The vertical singlet–triplet gap of nitroxyl, by partitioning

Nitroxyl, HNO, lies in the yz plane, with z pointing from N to O and H on the +y side. It has N–H = 1.07 Å, N–O = 1.20 Å and ∠HNO = 109°. Ĥ is the Coulomb Hamiltonian of 12 electrons (4 more are frozen) in 9 orbitals: 3a′² 4a′² 5a′² 6a′² 1a″² 7a′² of Hartree–Fock (RHF) in cc-pVDZ, and the 3 virtual combinations closest to the STO-3G space. Its rounded integrals define a finite-basis problem, not the continuum one. Energies are in mEh, with totals counted from E(RHF) = −129.799 Eh. The Fock levels are 3a′ −1532 (59% on O), 4a′ −982 (48% on N), 5a′ −738 (54% on O), 6a′ −659 (54% on O), 1a″ −591 (57% on O), 7a′ −417 (49% on O), 2a″ 162 (57% on N), 8a′ 499 (57% on H) and 9a′ 759 (54% on N). Percentages are uncertified weights of orbitals on atoms and, below, of vectors in excitations i → a of the RHF determinant (only the largest are listed). The active orbitals are then relaxed to minimize the mean energy of the two states below (CASSCF), and keep their names.

Bound G = E(triplet) − E(singlet) between the lowest states of each spin in these orbitals (labels in Cs), from growing sets of perturbatively selected configurations. Bounds are rounded outwards. Widths are taken from the printed bounds; other table entries, intermediate steps and diagnostics use unrounded values.

As an exception, the bounds on G come from the printed bounds on the two energies. The Ritz bound U is rounded up.

Each set starts from the heaviest configuration in its spin's lowest state, as found by an untimed diagonalization. The kept configurations give a Ritz bound U, with residual r. Replacing Ĥ's block among the others by anything smaller gives a lower bound, as a small Schur complement. Two choices are a flat floor q, and a scaled diagonal U + κ(D − U), with D each configuration's mean energy. The best q and κ are found from that whole block, and proved by Cholesky factorizations. For small r, the scaled bound is usually about U − e₂/κ, where e₂ = Σr²/(D − U) is the second-order correction.

The singlet (1316 ¹A′ states) starts from RHF's occupations. Its largest second-order terms are 50.0 (1a″² → 2a″²), 25.9 (6a′ 1a″ → 2a″ 9a′) and 16.5 (5a′ 1a″ → 2a″ 9a′). With a residual norm of 514.14 and q = 63, the flat bound is 33.68 − √(29.32² + 514.14²) ≈ −481.3.
kept | ms | U | ‖r‖ | q | flat bound | e₂ | κ | scaled bound | state that limits κ
1 | 1500 | 4.4 | 514 | 63 | −481.3 | 181 | 0.18 | −380.5 | 85% 7a′² → 2a″²
7 | 1200 | −63.0 | 377 | 314 | −300.3 | 65.5 | 0.47 | −188.0 | 51% 1a″ → 2a″
25 | 1100 | −102.7 | 248 | 329 | −235.2 | 25.3 | 0.53 | −149.7 | 53% 6a′ 7a′ → 2a″²
87 | 1100 | −123.6 | 135 | 482 | −220.9 | 6.00 | 0.61 | −135.1 | 25% 5a′ 7a′ → 2a″²
242 | 1400 | −127.8 | 78.2 | 492 | −298.5 | 1.67 | 0.63 | −130.7 | 31% 5a′ 7a′ → 2a″²
592 | 2300 | −129.32 | 30.4 | 542 | −205.97 | 0.219 | 0.73 | −129.65 | 53% 5a′ 7a′ → 2a″²
With 242 kept, the scaled bound is 1.1 under the uncertified −129.552, and the flat one 170. Plain U − e₂ is no bound: with 7 kept it gives −128.5, above that −129.552.

The triplet (1722 ³A″ states) starts from 7a′ → 2a″. Its largest second-order terms are 15.3 (5a′ 6a′ → 2a″ 9a′), 14.4 (6a′ 1a″ → 2a″²) and 13.8 (5a′ 1a″ → 2a″²). With a residual norm of 475.81 and q = 121, the flat bound is 74.89 − √(46.11² + 475.81²) ≈ −403.2.
kept | ms | U | ‖r‖ | q | flat bound | e₂ | κ | scaled bound | state that limits κ
1 | 3100 | 28.8 | 476 | 121 | −403.2 | 150 | 0.27 | −272.2 | 64% 6a′ → 2a″
6 | 3700 | −6.8 | 392 | 121 | −363.7 | 80.6 | 0.33 | −204.0 | 61% 6a′ → 2a″
30 | 4300 | −39.3 | 303 | 149 | −284.6 | 43.2 | 0.43 | −133.6 | 83% 6a′ → 2a″
105 | 3300 | −70.0 | 182 | 604 | −123.9 | 12.7 | 0.64 | −91.0 | 33% 6a′ 7a′ → 2a″ 8a′
306 | 2800 | −80.3 | 98.8 | 716 | −95.5 | 2.89 | 0.71 | −84.8 | 28% 1a″ → 9a′
777 | 5400 | −82.65 | 46.9 | 894 | −85.17 | 0.559 | 0.73 | −83.46 | 21% 5a′ 1a″ → 8a′²
With 306 kept, the scaled bound is 1.6 under the uncertified −83.236, and the flat one 12. Plain U − e₂ is no bound: with 30 kept it gives −82.5, above that −83.236. Ignoring the signs outside the kept 306, as Gershgorin's discs do, would cut κ from 0.71 to −0.61.

Factorizations show that no other symmetry of either spin in this space falls below its bound. Row by row, with the better lower bound, G lies in [−276.6, 409.3], [−141.0, 181.2], [−30.9, 110.4], [32.6, 65.1], [43.0, 50.4] and [45.86, 47.00]. The last is [1.247, 1.279] eV, with a width of 2.5% of the uncertified |G| = 46.32 mEh. In this space the singlet is lower, as row 4 is the first to show.

Varying ∠HNO, with new orbitals and about 45% kept:
∠HNO | singlet | energy | triplet | energy | G
90° | ¹A′, 92% RHF's occupations | [−109.32, −109.02] | ³A″, 92% 7a′ → 2a″ | [−64.13, −63.42] | [44.89, 45.90]
109° | ¹A′, 91% RHF's occupations | [−129.65, −129.32] | ³A″, 92% 7a′ → 2a″ | [−83.46, −82.65] | [45.86, 47.00]
130° | ¹A′, 91% RHF's occupations | [−108.61, −108.17] | ³A″, 93% 7a′ → 2a″ | [−83.47, −82.61] | [24.70, 26.00]
150° | ¹A′, 90% RHF's occupations | [−60.84, −60.36] | ³A″, 93% 7a′ → 2a″ | [−66.67, −65.87] | [−6.31, −5.03]
170° | ¹A′, 78% RHF's occupations | [−10.50, −10.17] | ³A″, 93% 7a′ → 2a″ | [−44.45, −44.05] | [−34.28, −33.55]

So G has opposite signs at 130° and 150°.